Where Temple's bound loses for ¹A₁, ³A₁ and ³B₂ in LiHeH₂⁵⁺ (75° rhombus, R = 1.25 bohr)

Two electrons move in the continuum around fixed nuclei: Li, H(1), He and H(2) go round a rhombus of side R, whose angle at Li is 75°, where R = 1.25. In atomic units Ĥ = h₁ + h₂ + 1/r₁₂, with h = −∇²/2 − 3/r_Li − 1/r_H(1) − 2/r_He − 1/r_H(2). Energies omit the nuclear repulsion, 2·2/1.25 + 2·3/1.25 + 1/1.5219 + 6/1.9834 ≈ 11.682. The point group is C2v, with Li at (0, 0, 0.85), H(1) at (0, 0.76, −0.14), He at (0, 0, −1.13) and H(2) at (0, −0.76, −0.14). In each of the sectors ¹A₁ (totally symmetric), ³A₁ and ³B₂ (transforming like y), the levels are E₀ ≤ E₁ ≤ …, with each multiplet counted once. How is a trial function's residual spread over kinetic energy, and what does weighting it gain?

Bounds are rounded outwards (lower ones and ρ down, upper ones up), and gaps and percentages come from the printed numbers. Gaps, w and w·m are rounded up, and shares of ‖r‖² down.

Certified lower bounds on the levels of h include −7.192 (1a₁), −5.341 (2a₁), −3.974 (1b₂), −3.701 (3a₁), −2.865 (4a₁) and −2.668 (2b₂). Their sums bound the levels of Ĥ, as the repulsion is positive. Bazley's projection, 1/r₁₂ ≥ (Q r₁₂ Q)⁻¹ with Q spanned by the pairs of 37 orbitals, restores part of it:

sector | some low configurations without repulsion | Bazley's E₀ ≥ | Bazley's E₁ ≥
¹A₁ | (1a₁)² −14.384, 1a₁ 2a₁ −12.533, 1a₁ 3a₁ −10.893 | −12.898 | −11.769
³A₁ | 1a₁ 2a₁ −12.533, 1a₁ 3a₁ −10.893, 1a₁ 4a₁ −10.057 | −11.918 | −10.195
³B₂ | 1a₁ 1b₂ −11.166, 1a₁ 2b₂ −9.860, 2a₁ 1b₂ −9.315 | −10.457 | −9.248

For a normalized ψ of K symmetrized correlated Gaussians, λ = ⟨Ĥ⟩ is an upper bound and r = (Ĥ − λ)ψ is the residual. If λ < ρ ≤ E₁, then (Ĥ − E₀)(Ĥ − ρ) ≥ 0, which gives Temple's E₀ ≥ λ − ‖r‖²/(ρ − λ). Even with half its kinetic energy, h is certified to stay above −13.1. So with T the electrons' kinetic energy and any s > 0, Ĥ + c ≥ (T + s)/2 for c = 26.2 + s/2. Dividing the product by Ĥ + c discounts the residual's short wavelengths, and gives the weighted bound E₀ ≥ λ − μ(ρ + c)/(ρ − λ) for a certified μ ≥ 2⟨r|(T + s)⁻¹|r⟩. Both norms are rounded up far enough to cover the rounding of λ.

Both norms come from m(t) = ⟨r|exp(−tT)|r⟩, in which kinetic energies above about 1/t are damped: ‖r‖² = m(0), and μ must be at least 2∫exp(−st)m(t)dt over t > 0. That integrand is convex, so trapezoids overestimate it, and any μ ≥ Σ w·m will do. The weight w is exp(−st) times the lengths of the intervals beside t, with 2/s for the unbounded one. Each sector's first table has m for several bases, and that sum for the largest, all rounded up. Its second compares some smaller bases' gaps with their error, estimated by the height δ of their λ above the best one.

¹A₁ has ρ = −11.769, s = 5 and c = 28.7:

t | m, K = 16 | m, K = 64 | m, K = 256 | w | w·m
0 | 8.31 | 1.96 | 0.314 | 1.00×10⁻⁶ | 3.14×10⁻⁷
1×10⁻⁶ | not computed | not computed | 0.0209 | 5.00×10⁻⁶ | 1.05×10⁻⁷
5×10⁻⁶ | not computed | not computed | 0.00688 | 1.90×10⁻⁵ | 1.31×10⁻⁷
2×10⁻⁵ | not computed | 0.260 | 0.00256 | 9.50×10⁻⁵ | 2.44×10⁻⁷
0.0001 | 2.43 | 0.104 | 0.000798 | 0.000480 | 3.84×10⁻⁷
0.0005 | 1.05 | 0.0315 | 0.000264 | 0.00190 | 5.02×10⁻⁷
0.002 | 0.533 | 0.00974 | 9.76×10⁻⁵ | 0.00941 | 9.19×10⁻⁷
0.01 | 0.171 | 0.00249 | 2.87×10⁻⁵ | 0.0457 | 1.32×10⁻⁶
0.05 | 0.0313 | 0.000498 | 5.47×10⁻⁶ | 0.148 | 8.10×10⁻⁷
0.2 | 0.00396 | 6.45×10⁻⁵ | 7.02×10⁻⁷ | 0.203 | 1.43×10⁻⁷

The sum is at most 4.88×10⁻⁶. With μ = 4.88×10⁻⁶ and λ = −12.7828217 the gap is 4.88×10⁻⁶·16.931/1.0138217 ≤ 0.0000815, against Temple's 0.314/1.0138217 ≤ 0.310. So E₀ ∈ [−12.7829032, −12.7828217].

K | λ | δ | ‖r‖² | μ | Temple gap/δ | weighted gap/δ
4 | −12.655 | 0.128 | 23.7 | 0.184 | 209 | 27
8 | −12.740 | 0.0428 | 15.8 | 0.0835 | 380 | 34
16 | −12.771 | 0.0118 | 8.31 | 0.0223 | 703 | 32
32 | −12.7812 | 0.00162 | 4.36 | 0.00383 | 2659 | 40
64 | −12.78264 | 0.000182 | 1.96 | 0.000467 | 10624 | 43

³A₁ has ρ = −10.195, s = 5 and c = 28.7:

t | m, K = 16 | m, K = 64 | m, K = 256 | w | w·m
0 | 8.66 | 1.90 | 0.323 | 1.00×10⁻⁶ | 3.23×10⁻⁷
1×10⁻⁶ | not computed | not computed | 0.0238 | 5.00×10⁻⁶ | 1.19×10⁻⁷
5×10⁻⁶ | not computed | not computed | 0.00767 | 1.90×10⁻⁵ | 1.46×10⁻⁷
2×10⁻⁵ | not computed | 0.245 | 0.00266 | 9.50×10⁻⁵ | 2.53×10⁻⁷
0.0001 | 3.28 | 0.0878 | 0.000856 | 0.000480 | 4.11×10⁻⁷
0.0005 | 1.23 | 0.0296 | 0.000294 | 0.00190 | 5.59×10⁻⁷
0.002 | 0.466 | 0.00974 | 0.000124 | 0.00941 | 1.17×10⁻⁶
0.01 | 0.124 | 0.00269 | 3.87×10⁻⁵ | 0.0457 | 1.77×10⁻⁶
0.05 | 0.0215 | 0.000567 | 6.68×10⁻⁶ | 0.148 | 9.89×10⁻⁷
0.2 | 0.00280 | 6.71×10⁻⁵ | 7.50×10⁻⁷ | 0.203 | 1.53×10⁻⁷

The sum is at most 5.90×10⁻⁶. With μ = 5.90×10⁻⁶ and λ = −11.9085365 the gap is 5.90×10⁻⁶·18.505/1.7135365 ≤ 0.0000638, against Temple's 0.323/1.7135365 ≤ 0.189. So E₀ ∈ [−11.9086003, −11.9085365].

K | λ | δ | ‖r‖² | μ | Temple gap/δ | weighted gap/δ
2 | −11.497 | 0.412 | 27.4 | 0.564 | 51 | 19
4 | −11.780 | 0.129 | 20.7 | 0.203 | 101 | 18
8 | −11.870 | 0.0385 | 13.8 | 0.0692 | 214 | 20
32 | −11.9069 | 0.00164 | 4.53 | 0.00351 | 1614 | 23
64 | −11.90834 | 0.000197 | 1.90 | 0.000473 | 5629 | 26

³B₂ has ρ = −9.248, s = 5 and c = 28.7:

t | m, K = 16 | m, K = 64 | m, K = 256 | w | w·m
0 | 6.42 | 1.38 | 0.324 | 5.00×10⁻⁶ | 1.62×10⁻⁶
5×10⁻⁶ | not computed | not computed | 0.0110 | 2.00×10⁻⁵ | 2.20×10⁻⁷
2×10⁻⁵ | not computed | 0.183 | 0.00457 | 9.50×10⁻⁵ | 4.35×10⁻⁷
0.0001 | 2.13 | 0.0832 | 0.00179 | 0.000480 | 8.60×10⁻⁷
0.0005 | 0.785 | 0.0304 | 0.000708 | 0.00190 | 1.35×10⁻⁶
0.002 | 0.394 | 0.0119 | 0.000302 | 0.00941 | 2.85×10⁻⁶
0.01 | 0.132 | 0.00357 | 8.94×10⁻⁵ | 0.0457 | 4.09×10⁻⁶
0.05 | 0.0298 | 0.000741 | 1.63×10⁻⁵ | 0.148 | 2.42×10⁻⁶
0.2 | 0.00414 | 9.37×10⁻⁵ | 1.79×10⁻⁶ | 0.203 | 3.64×10⁻⁷

The sum is at most 1.43×10⁻⁵. With μ = 1.43×10⁻⁵ and λ = −10.430351 the gap is 1.43×10⁻⁵·19.452/1.182351 ≤ 0.000236, against Temple's 0.324/1.182351 ≤ 0.275. So E₀ ∈ [−10.430587, −10.430351].

K | λ | δ | ‖r‖² | μ | Temple gap/δ | weighted gap/δ
2 | −10.176 | 0.254 | 23.0 | 0.398 | 98 | 33
4 | −10.330 | 0.100 | 16.5 | 0.140 | 152 | 25
8 | −10.391 | 0.0394 | 13.0 | 0.0703 | 289 | 30
16 | −10.420 | 0.0104 | 6.42 | 0.0182 | 527 | 29
32 | −10.4287 | 0.00165 | 3.06 | 0.00361 | 1571 | 36

At most 2.72 m(t) of ‖r‖² can lie at kinetic energies T < 1/t, so the rest lies higher. That share is shown for the largest basis, using a lower bound on its ‖r‖². The table also gives the factors by which the error and the two norms fall as K grows, and the enclosure's width relative to the ionization energy (the ion's ground energy, from a separate trial function, less this level's upper bound: −7.188 + 12.782 = 5.594 for ¹A₁, −7.188 + 11.908 = 4.720 for ³A₁, −7.188 + 10.430 = 3.242 for ³B₂).

sector | share of ‖r‖² | K | δ falls by | μ by | ‖r‖² by | width | seconds for the largest basis
¹A₁ | 1 − 2.72·0.0209/0.313 ≥ 81% at T > 1000000 | 16 → 64 | 65 | 48 | 4.2 | 0.0015% | 100
³A₁ | 1 − 2.72·0.0238/0.322 ≥ 79% at T > 1000000 | 8 → 64 | 195 | 146 | 7.3 | 0.0014% | 110
³B₂ | 1 − 2.72·0.0110/0.323 ≥ 90% at T > 200000 | 8 → 32 | 24 | 19 | 4.2 | 0.0073% | 99